The third S° level of three bosons on a centre of charge 4, by projecting the repulsion

Three identical spinless bosons of unit mass and charge −1 move around a fixed charge Z = 4. In the continuum and in atomic units, H = Σᵢ(pᵢ²/2 − 4/rᵢ) + Σᵢ<ⱼ 1/rᵢⱼ. The sector S° has L = 0 and odd parity, with multiplets at E₁ ≤ E₂ ≤ …. Enclose E₃.

Bounds and ranges are rounded outwards (lower ends down, upper ends up), with the blocks' levels rounded down. The shares kept and each step's gap come from the printed numbers.

Without repulsion the orbitals lie at −8/n², and S° begins with 2p3p4p and 2p3d4d at −3.38889; 2p3p5p and 2p3d5d at −3.20889. So E₃ ≥ −3.20889. As Z → ∞ the third level becomes 96.5% 2p3p5p and 3.5% 2p3d5d. The hydrogenic Slater integrals of 2p3p5p, in units of Z, are F⁰ = 36697/390625, F² = 2022/78125, G⁰ = 96768/9765625, G² = 110592/9765625 for 2p3p; F⁰ = 0.03648, F² = 0.004795, G⁰ = 0.001446, G² = 0.001906 for 2p5p; F⁰ = 0.03256, F² = 0.007868, G⁰ = 0.001575, G² = 0.002081 for 3p5p.

For a projector P on pair functions, Cauchy–Schwarz gives 1/r₁₂ ≥ P(P r₁₂ P)⁻¹P (Bazley). With a single function this replaces ⟨1/r₁₂⟩ by 1/⟨r₁₂⟩. At Z = 4 the three pairs of 2p3p5p S° are:
pair | number | ⟨1/r₁₂⟩ | ⟨r₁₂⟩ | share kept
2p3p Pᵉ | 1 | F⁰ − F²/5 − G⁰ + G²/5 = 0.3245 | 3.447 | 89%
2p5p Pᵉ | 1 | F⁰ − F²/5 − G⁰ + G²/5 = 0.1378 | 9.238 | 79%
3p5p Pᵉ | 1 | F⁰ − F²/5 − G⁰ + G²/5 = 0.1193 | 9.740 | 86%
Summed over pairs, that keeps 0.501 of a repulsion of 0.582. With 2p3d5d mixed in, the first-order repulsion is 0.14470Z = 0.579.

Let P cover all pairs from 2p–5p, 3d–5d, so that a boson outside this set feels no repulsion. Lower all omitted orbitals of each l to the first of them, written for instance ≥4f (Fox). This comparison Hamiltonian splits into blocks. The inner block, with all three in the set, has 16 states, starting at −2.78295, −2.71106 and −2.65893. The others have infinitely degenerate levels. Here are the lowest few, one for each symmetry of the core, which is named by its largest component:
2p + ≥4f, ≥4f: −2.00000 − 8/16 − 8/16 ≥ −3.00000
2p3p Pᵉ + ≥6p: −2.59236 − 8/36 ≥ −2.81459
2p3d D° + ≥6d: −2.55251 − 8/36 ≥ −2.77474
3d4d Fᵉ + ≥4f: −1.22162 − 8/16 ≥ −1.72162
The first undercuts −2.65893, so E₃ ≥ −3.00000.

Next we add hydrogenic shells or compact orbitals r^(l+j) exp(−2.4r), j = 0, 1, …, whose one-boson levels are also replaced by lower bounds. Compact (1,1) means one s and one p in all. At each step E₃ lies above the lesser of the two block columns, and below full CI in the same orbitals, all verified in interval arithmetic. Gaps are relative to 0.52012, the best CI energy's rise above −3.20889, and times leave out the integrals and the other moves.
step | added | states | inner block's third level | lowest other block | CI | gap | seconds | other moves tried, and their gaps
1 | 2p–5p, 3d–5d | 16 | −2.65893 | 2p + ≥4f, ≥4f at −3.00000 | −2.58460 | 80% | 0.03 | –
2 | 6p–7p, 6d, 4f | 62 | −2.69885 | Pᵉ + ≥8p at −2.71635 | −2.68567 | 5.9% | 0.01 | –
3 | 8p, 7d | 115 | −2.69847 | Pᵉ + ≥9p at −2.68981 | −2.68587 | 2.4% | 0.02 | –
4 | compact (1,1) | 146 | −2.69636 | Pᵉ + ≥9p at −2.68767 | −2.68624 | 1.9% | 0.03 | 9p, 8d: 2.4%
5 | compact (2,2,1) | 234 | −2.69193 | Pᵉ + ≥9p at −2.68385 | −2.68721 | 0.91% | 0.06 | 9p, 8d: 1.9%
6 | compact (3,3,2,1) | 382 | −2.69047 | Pᵉ + ≥9p at −2.68323 | −2.68789 | 0.50% | 0.1 | 9p, 8d: 0.89%; 5f: 0.64%
7 | 5f | 424 | −2.68991 | Pᵉ + ≥9p at −2.68318 | −2.68858 | 0.26% | 0.08 | compact (5,4,3,2): 0.31%; 9p, 8d: 0.50%
8 | compact (5,4,3,2) | 655 | −2.68944 | Pᵉ + ≥9p at −2.68292 | −2.68870 | 0.14% | 0.09 | 9p, 8d: 0.25%
9 | compact (7,6,5,4,3) | 1593 | −2.68906 | Pᵉ + ≥9p at −2.68281 | −2.68877 | 0.056% | 0.2 | 9p, 8d: 0.14%
10 | 9p, 8d | 1952 | −2.68906 | Pᵉ + ≥10p at −2.66404 | −2.68877 | 0.056% | 0.2 | –
Step 2 moves the limiting block's ≥4f to ≥5f for two bosons, worth 8(1/16 − 1/25 + 1/16 − 1/25) = 0.360, and the bound, now set by Pᵉ + ≥8p, gains 0.28365. Step 3 moves the limiting block's ≥8p to ≥9p, worth 8(1/64 − 1/81) = 0.0262, and the bound, now set by the inner block, gains 0.01788. Thus −2.68906 ≤ E₃ ≤ −2.68877, from step 10.

These diagnostics are uncertified, and use unrounded values. The last CI state's repulsion of 0.500 comes mainly from the pair symmetries below. The fourth column is the share that the projection misses in each step's own CI state. The last is how far the third inner level, whichever state that then is, falls if this symmetry's repulsion is dropped.
symmetry | pairs | repulsion | missed at steps 1–10 | fall
Pᵉ | 2.25 | 0.337 | 11%, 2.6%, 2.5%, 1.9%, 1.1%, 0.72%, 0.20%, 0.11%, 0.055%, 0.055% | 0.422
D° | 0.75 | 0.162 | 12%, 2.6%, 2.5%, 2.4%, 1.4%, 0.34%, 0.26%, 0.19%, 0.042%, 0.042% | 0.334
In all 2.6×10⁻⁴ is missed, 73% of it in Pᵉ pairs, against a last gap of 0.00029. Traces aside, the CI state (in brackets, the inner block's) has 2.251 (2.304) p, 0.745 (0.693) d and 0.003 (0.003) f bosons, and in unscreened orbitals it includes 38% (40%) 2p3p6p, 20% (19%) 2p3d5d, 13% (12%) 2p3d4d and 13% (13%) 2p3p4p. At Z = 4 these occupations aren't those of 2p3p5p, the leading configuration at large Z.

Only a core of unnatural parity couples with a free boson to S°. The S° continuum starts at the lowest Pᵉ level of two bosons, which a separate calculation puts in [−2.58400, −2.58399]. So E₃ is bound by 0.10477 to 0.10507. Step 10's other eigenvalues put E₁ in [−2.77194, −2.77184] and E₂ in [−2.69724, −2.69687]. With the inner block's next level in place of its third, the lower bound on E₄ first clears −2.68877 at step 4, with −2.68767, and reaches −2.66404 at step 10, which proves E₄ − E₃ ≥ 0.02473.

Beyond first order, Δ = E₃ + (361/1800)Z² − 0.14470Z lies in [−0.05898, −0.05868]. Projection and CI at other charges give:
Z = 6 (2p–10p, 3d–9d, 4f–5f + 25 compact): E₃ in [−6.41224, −6.41204], Δ in [−0.06044, −0.06024]
Z = 10 (2p–9p, 3d–9d, 4f–5f + 25 compact): E₃ in [−18.66882, −18.66837], Δ in [−0.06027, −0.05981]